Exactly solvable pieces for the spin-1/2 Heisenberg model on a six-coordinated tetragonal net, J = (1/3, 1, 3/4)

Spins 1/2 sit on an infinite six-coordinated tetragonal net. Its 3D cell has two sites (A1, A2), and A1(1,1,0) is A1 shifted by (1,1,0) cells. Each cell's six bonds form three symmetry classes:
class 1, J₁ = 1/3: A1–A1(1,1,0), A2–A2(1,−1,0) (making chains)
class 2, J₂ = 1: A1–A1(1,0,0), A2–A2(0,1,0) (making chains)
class 3, J₃ = 3/4: A1–A2, A1–A2(0,0,−1) (making chains)
H = Σ J Sᵢ·Sⱼ counts each bond once, with ħ = 1. Bound the ground-state energy per site, e.

Decimal bounds are rounded outwards (lower ones down, upper ones up). Gaps and percentages come from the printed numbers.

Let cₖ be the mean of ⟨S·S⟩ over class k. The classes have 1, 1 and 1 bonds per site, so e = (1/3)c₁ + c₂ + (3/4)c₃. An operator inequality on a small piece, averaged over its symmetry copies, constrains c₁, c₂ and c₃ in any state. Minimizing e under such constraints gives a lower bound. A piece's sites are numbered as listed, and a sum of spins shares its letter with its quantum number.

Single bonds allow −3/4 ≤ c₁, c₂, c₃ ≤ 1/4, so e ≥ −25/16, with the optimum c = (−3/4, −3/4, −3/4).

Stars.
(a) On the four-arm star {A1, A2, A1(1,0,0), A1(−1,0,0), A2(0,0,−1)}, K = S₂+S₃+S₄+S₅ and T = S₁+K give S₁·K = (1/2)T(T+1) − (1/2)K(K+1) − 3/8, with minimum −3/2 at (K, T) = (2, 3/2) (next −1 at (1, 1/2), then 0 at (0, 1/2)). Its bonds 1–3, 1–4 (class 2) and 1–2, 1–5 (class 3) give 2c₂ + 2c₃ ≥ −3/2, which the last optimum's −3 violates.
(b) The four-arm star {A1, A1(1,0,0), A1(−1,0,0), A1(1,1,0), A1(−1,−1,0)} has the levels of (a). Its bonds 1–4, 1–5 (class 1) and 1–2, 1–3 (class 2) give 2c₁ + 2c₂ ≥ −3/2, which the last optimum's −3 violates.
(c) On the six-arm star {A1, A2, A1(1,0,0), A1(−1,0,0), A2(0,0,−1), A1(1,1,0), A1(−1,−1,0)}, K = S₂+…+S₇ and T = S₁+K give S₁·K = (1/2)T(T+1) − (1/2)K(K+1) − 3/8, with minimum −2 at (K, T) = (3, 5/2) (next −3/2 at (2, 3/2), then −1 at (1, 1/2)). Its bonds 1–6, 1–7 (class 1), 1–3, 1–4 (class 2) and 1–2, 1–5 (class 3) give 2c₁ + 2c₂ + 2c₃ ≥ −2, which the last optimum's −9/2 violates.
By (a), (b) and (c), e = (1/3)(2c₂ + 2c₃) + (1/8)(2c₁ + 2c₂) + (1/24)(2c₁ + 2c₂ + 2c₃) ≥ −1/2 − 3/16 − 1/12 = −37/48, now at c = (−1/4, −1/2, −1/4).

Complete multipartite pieces.
(d) On the square {A1, A1(0,1,0), A1(−1,0,0), A1(1,1,0)} (opposite corners first), K = S₁+S₂, L = S₃+S₄ and T = K+L give K·L = (1/2)T(T+1) − (1/2)L(L+1) − (1/2)K(K+1), with minimum −2 at (K, L, T) = (1, 1, 0) (next −1 at (1, 1, 1)). Its bonds 1–4, 2–3 (class 1) and 1–3, 2–4 (class 2) give 2c₁ + 2c₂ ≥ −2, which the last optimum's −3/2 satisfies.
They gain nothing, as c = (−1/4, −1/2, −1/4) still satisfies the one inequality kept for these pieces.

Trial states give upper bounds.
Put A2 down and A1 up, reversing with each step along the first or second axis. Then 0 of 2, 2 of 2 and 2 of 2 bonds are antiparallel, so c = (1/4, −1/4, −1/4) and e ≤ −17/48 < −0.3541.
On each antiparallel bond, with i up and j down, now apply exp(−2iθ SˣᵢSʸⱼ), and write s = sin θ, u = cos θ. These gates commute, and a partner of spin S shortens a site's mean spin by u^(2S). Summing 2S over a site's partners gives m = 4. With g = uᵐ⁻¹, a gated bond's ⟨S·S⟩ is multiplied by gᵢgⱼ + s(gᵢ + gⱼ), and any other's by u^(2S) for each partner that its ends don't share:
  c₁ = (1/4)u⁸
  c₂ = −(1/4)u⁶ − (1/2)su³
  c₃ = −(1/4)u⁶ − (1/2)su³
At s = 0.31, c ≈ (0.1669, −0.3178, −0.3178) and e ≤ −0.5005.
Or isolate the bonds {A1, A1(1,0,0)} and {A2, A2(0,1,0)}, repeated by (1,1,0), (1,−1,0) and (0,0,1). Rotation-averaged ground states make all other bonds vanish. So e ≤ (−2 × 3/4)/4 = −3/8 = −0.375.

Each row keeps the pieces above it, except in the last column. Gaps run from the exact fractions above to the −0.5005 of the gated state, relative to its magnitude.
pieces added | inequalities kept for these pieces (the strongest for each left side) | e ≥ | gap | e ≥ from these and single bonds
single bonds | 6 | −1.5625 | 212% | −1.5625
stars | 16 | −0.7709 | 54% | −0.7709
complete multipartite pieces | 1 | −0.7709 | 54% | −1.3959
The last column also rests on:
  for complete multipartite pieces, e = (2/3)c₂ + (3/4)c₃ + (1/6)(2c₁ + 2c₂) ≥ −1/2 − 9/16 − 1/3 = −67/48
Of the inequalities kept in all rows together, 13 aren't printed above, as no bound in the table needs them.

So −0.7709 ≤ e ≤ −0.5005. The gated state leaves slack 0.2288 in (a), 1.1982 in (b) and 1.0626 in (c). Multiplied by 1/3, 1/8 and 1/24, that is 28.2%, 55.4% and 16.4% of the gap of 0.2704. With e ≤ −0.5005, the inequalities above force c₁ ≥ −0.656; c₂ ≤ 0.218.

Varying J₁ alone also uses:
  2c₂ + c₃ ≥ −5/4, from equal weights on the three-arm star {A1, A2, A1(1,0,0), A1(−1,0,0)}
  2c₁ + c₂ ≥ −5/4, from equal weights on the three-arm star {A1, A1(1,0,0), A1(1,1,0), A1(−1,−1,0)}
  2c₁ + 2c₃ ≥ −3/2, from equal weights on the four-arm star {A1, A2, A2(0,0,−1), A1(1,1,0), A1(−1,−1,0)}
The bound is then a broken line:
J₁ | optimal c | e ≥
0 to 1 | (−1/4, −1/2, −1/4) | −11/16 − (1/4)J₁
1 to 2 | (−1/2, −1/4, −1/4) | −7/16 − (1/2)J₁